Sturmian bounds for H₁₃¹²⁺ as a capped hexagonal antiprism

Nuclei 1–6 (charge 1) are at height z = 0.72, 1.2 from the z axis, at azimuths 0°, 60°, …, 300°; nuclei 7–12 (charge 1) are at height z = −0.72, 1.2 from the z axis, at azimuths 30°, 90°, …, 330°; nucleus 13 (charge 1) is at (0,0,1.92). They are held fixed. An electron in ℝ³, at distances r₁, …, r₁₃ from them, has H = −½Δ − 1/r₁ − … − 1/r₁₃ in atomic units. We enclose its ground energy E.

Bounds are rounded outwards (lower ones down, upper ones up), and the ratios Mv/v up for E's lower bound and down for its upper one. Gaps and percentages of −E come from the printed bounds.

The point group C₆v makes the sites within {1–6} and {7–12} equivalent. The table gives the distances Rᵢⱼ, the potential of the other charges Zⱼ, and ⟨H⟩ (rounded up) in each nucleus's own 1s orbital. Distances, overlaps and matrices are shown rounded, but used unrounded.
site | to 1–6 | to 7–12 | to 13 | Σ Zⱼ/Rᵢⱼ | 1s energy
1 | 1.2 (×2), 2.08 (×2), 2.4 | 1.57 (×2), 2.23 (×2), 2.73 (×2) | 1.70 | 6.54 | −6.40
7 | 1.57 (×2), 2.23 (×2), 2.73 (×2) | 1.2 (×2), 2.08 (×2), 2.4 | 2.90 | 6.30 | −6.21
13 | 1.70 (×6) | 2.90 (×6) | – | 5.60 | −5.76
Site 1 gives E ≤ −6.40, and merging all 13 units of charge gives E ≥ −84.5.

In the inner product of −½Δ + k²/2, k/rᵢ = Σₙ Pᵢₙ/n, where Pᵢₙ projects on the n² Sturmians of shell n about site i (hydrogen orbitals, all with exponent k). So H ≥ −k²/2 exactly when K = Σ ZᵢPᵢₙ/n is at most k (Birman–Schwinger). Past shell N, replacing 1/n by 1/(N+1) raises K and gives a lower bound on E, while replacing it by 0 gives an upper bound. As Σₙ Pᵢₙ = 1, either leaves a finite matrix.

For N = 1, K ≤ 6.5 + ½Σ ZᵢPᵢ₁, and that sum's nonzero eigenvalues are those of Mᵢⱼ = S(Rᵢⱼ)Zⱼ, with the overlap S(R) = (1+kR)e^(−kR). For a positive v, the top one lies between the least and greatest (Mv)ᵢ/vᵢ (Collatz–Wielandt). At k = 7.1, S(1.2) = 0.0019 and the rest are under 0.0005. With v = 1 the greatest ratio is 1.005. So K ≤ 6.5 + 1.005/2 ≤ 7.1, and E ≥ −25.205.
For the upper bound, K ≥ Σ ZᵢPᵢ₁. At k = 2.15, S(1.2) = 0.271, S(1.57) = 0.150, S(1.70) = 0.121, S(2.08) = 0.063, S(2.23) = 0.048, S(2.4) = 0.035, S(2.73) = 0.019 and S(2.90) = 0.014. Here are M, with its columns summed over equivalent sites, and a v:
M | 1–6 | 7–12 | 13 | v | Mv/v
1 | 1.703 | 0.436 | 0.121 | 8 | 2.160
7 | 0.436 | 1.703 | 0.014 | 7 | 2.211
13 | 0.726 | 0.085 | 1 | 5 | 2.280
So K reaches 2.160 ≥ 2.15, and E ≤ −2.31125.

More shells, with k tuned, give these bounds in interval arithmetic. Only functions invariant under C₆v are needed, as the ground state is positive.
N | functions | tail 13/(N+1) | lower | upper | gap/(−E) | time
1 | 3 | 13/2 | −24.6 | −2.3 | 278% | 30 ms
2 | 11 | 13/3 | −12.7 | −3.9 | 110% | 30 ms
3 | 26 | 13/4 | −9.06 | −5.58 | 43% | 20 ms
4 | 50 | 13/5 | −8.24 | −6.90 | 17% | 30 ms
6 | 133 | 13/7 | −8.050 | −7.949 | 1.3% | 50 ms
8 | 279 | 13/9 | −8.037 | −8.015 | 0.27% | 80 ms
12 | 827 | 1 | −8.0316 | −8.0258 | 0.072% | 0.8 s
16 | 1833 | 13/17 | −8.0305 | −8.0282 | 0.029% | 3.7 s
From N = 8 to 16 the gap falls like N^−3.3. The upper bound passes site 1's −6.40 by N = 4. An uncertified Ritz calculation in 595 Gaussians gives −8.0296.

A cut only misprices the weight beyond it. Here, uncertified, are the N = 16 trial state's weights ⟨Pᵢₙ⟩ in percent, the Gaussians' ⟨1/rᵢ⟩ = −∂E/∂Zᵢ, and the same derivative of the N = 2 lower bound.
site | n=1 | 2 | 3 | 4 | 5 | 6 | n>6 | ⟨1/rᵢ⟩ | at N=2
1 | 5.0 | 15.1 | 26.7 | 27.9 | 17.2 | 6.2 | 1.9 | 0.737 | 1.90
7 | 3.0 | 10.5 | 22.6 | 29.1 | 22.1 | 9.6 | 3.1 | 0.655 | 1.87
13 | 1.0 | 5.3 | 17.0 | 29.8 | 27.5 | 13.4 | 6.0 | 0.563 | 1.63
So ⟨−½Δ⟩ ≈ −8.030 + 6×0.737 + 6×0.655 + 0.563 ≈ 0.89. Cutting only some sites from 12 shells to 2 drops the lower bound from −8.032 to −9.692 for {7–12} (21% of −E), −9.305 for {1–6} (16%) and −8.270 for {13} (3.0%).

Changing the charge of {1–6}, at N = 12:
charge | E
0.25 | [−5.1501, −5.1447]
0.5 | [−6.0196, −6.0144]
0.75 | [−6.9746, −6.9698]
1 | [−8.0316, −8.0258]
1.25 | [−9.1806, −9.1711]
1.5 | [−10.399, −10.381]
E is concave in it, with slope −6⟨1/r₁⟩. So the chords from 1 to 0.75 and 1.25 prove 0.70 ≤ ⟨1/r₁⟩ ≤ 0.770.